A particle in a polyomino of 15 squares with one partition

· A B C ·
· D E F G
H I J K ·
L M N O ·

A to O are unit squares. A wall of zero thickness stands between B and E. Bound the lowest eigenvalue λ of the continuum −∇² in the lettered region, with ψ = 0 on its walls. Is the five-point finite-difference eigenvalue a bound here?

Bounds are rounded outwards (lower ones down, upper ones up). Gaps and percentages come from the printed bounds.

Enlarging the region lowers λ, so the enclosing 5×4 box gives λ ≥ π²(1/25 + 1/16) ≥ 1.011. Rounding it into a disc of the same area 15 also lowers it (Faber–Krahn), so λ ≥ 2.4048²π/15 ≥ 1.211. Along a wall-to-wall chord of length ℓ, the kinetic energy is at least π²/ℓ² per unit probability. Summed over the axis-parallel chords through a point, 1/ℓ² is 1/16 + 1/16 = 1/8 in D, F, I, K, M and O; 1/16 + 1/9 = 25/144 in A, C, E, J and N; 1/16 + 1/4 = 5/16 in H and L; 1/16 + 1 = 17/16 in G; 1/9 + 1 = 10/9 in B. So λ ≥ π²/8 ≥ 1.233.

The inscribed 3×3 rectangle DEFIJKMNO gives λ ≤ 2π²/9 ≤ 2.194. A better trial state mixes the normalized ground states of two rectangles, each extended by zero: u₁ on DEFIJKMNO (3×3, level 2.194) and u₂ on HIJKLMNO (4×2, level 3.085). Where they overlap, (∫uᵢuⱼ, ∫∇uᵢ·∇uⱼ) is (0.722, 1.24) for u₁u₂. These are rounded to the safe side, and ψ = 10u₁ + 3u₂ has ∫ψ² ≥ 152.32 and ∫|∇ψ|² ≤ 321.565, so λ ≤ 2.112.

Hersch's method gives each shared edge its own number p, and adds p∫ψ² over that edge to the energy on one side and −p∫ψ² on the other, which changes nothing in total. Each square then separates into intervals with these Robin coefficients at their ends (∞ at walls), and λ is at least the lowest square's level. The table gives each interval's two coefficients and its ground state, with rounded constants and coordinates measured within the square, and adds up the exact levels, each rounded down.

square | x ends: ground state | y ends: ground state | level ≥
A | (∞, 2.47): sin(2.38x) | (−2.04, ∞): sinh(1.96(1−y)) | 5.643 − 3.845 = 1.798
B | (−2.47, −2.57): cosh(2.84x − 1.3) | (∞, ∞): sin(πy) | −8.053 + 9.869 = 1.816
C | (2.57, ∞): sin(2.39(1−x)) | (−2.05, ∞): sinh(1.97(1−y)) | 5.721 − 3.890 = 1.831
D | (∞, −0.09): sin(1.51x) | (−0.89, 2.04): sinh(0.697(1−y) + 0.36) | 2.284 − 0.486 = 1.798
E | (0.09, 0.27): cos(0.585x − 0.15) | (−0.46, ∞): sin(1.21(1−y)) | 0.342 + 1.455 = 1.797
F | (−0.27, 2.86): sin(0.972(1−x) + 0.33) | (−0.21, 2.05): sin(0.924(1−y) + 0.42) | 0.945 + 0.853 = 1.798
G | (−2.86, ∞): sinh(2.84(1−x)) | (∞, ∞): sin(πy) | −8.069 + 9.869 = 1.800
H | (∞, −1.46): sinh(1.23x) | (0.47, ∞): sin(1.82(1−y)) | −1.514 + 3.323 = 1.809
I | (1.46, −0.26): sin(0.761x + 0.48) | (0.5, 0.89): cos(1.10y − 0.43) | 0.579 + 1.218 = 1.797
J | (0.26, 0.63): cos(0.896x − 0.28) | (0.63, 0.46): cos(0.996y − 0.56) | 0.802 + 0.992 = 1.794
K | (−0.63, ∞): sin(1.02(1−x)) | (0.65, 0.21): cos(0.875y − 0.64) | 1.031 + 0.765 = 1.796
L | (∞, −0.87): sin(0.616x) | (∞, −0.47): sin(1.20y) | 0.380 + 1.431 = 1.811
M | (0.87, −0.17): cos(0.667x − 0.92) | (∞, −0.5): sin(1.17y) | 0.445 + 1.358 = 1.803
N | (0.17, 0.71): cos(0.874x − 0.19) | (∞, −0.63): sin(1.02y) | 0.764 + 1.031 = 1.795
O | (−0.71, ∞): sin(0.906(1−x)) | (∞, −0.65): sin(0.990y) | 0.821 + 0.979 = 1.800

Hence λ ≥ 1.794, set by J. Subdividing tightens this. Each row below uses the optimal p on its grid for the lower bound, and Rayleigh–Ritz with piecewise biquadratic functions for the upper one. Graded parts grow as 1:3:5:… from both ends.

parts per side | numbers p | functions | lower | upper | gap/upper | time
1 | 20 | 40 | 1.797 | 1.910 | 5.9% | 9 ms
2 equal | 100 | 200 | 1.832 | 1.897 | 3.4% | 20 ms
4 equal | 440 | 880 | 1.858 | 1.891 | 1.7% | 50 ms
8 equal | 1840 | 3680 | 1.872 | 1.888 | 0.85% | 0.2 s
8 graded | 1840 | 3680 | 1.8789 | 1.8860 | 0.38% | 0.2 s
16 graded | 7520 | 15040 | 1.8834 | 1.8856 | 0.12% | 0.9 s

The certificate's 1.794 closes 86% of the gap between the chords' 1.233 and the upper bound 1.8856.

On a box, the five-point Laplacian always underestimates λ. On this region it gives, in floating point:

spacing | inner points | eigenvalue | verdict
1/2 | 40 | 1.9180 | too high
1/3 | 105 | 1.9148 | too high
1/4 | 200 | 1.9097 | too high
1/6 | 480 | 1.9026 | too high
1/8 | 880 | 1.8985 | too high
1/12 | 2040 | 1.8941 | too high
1/16 | 3680 | 1.8918 | too high
1/24 | 8400 | 1.8896 | too high

So it is not a lower bound here.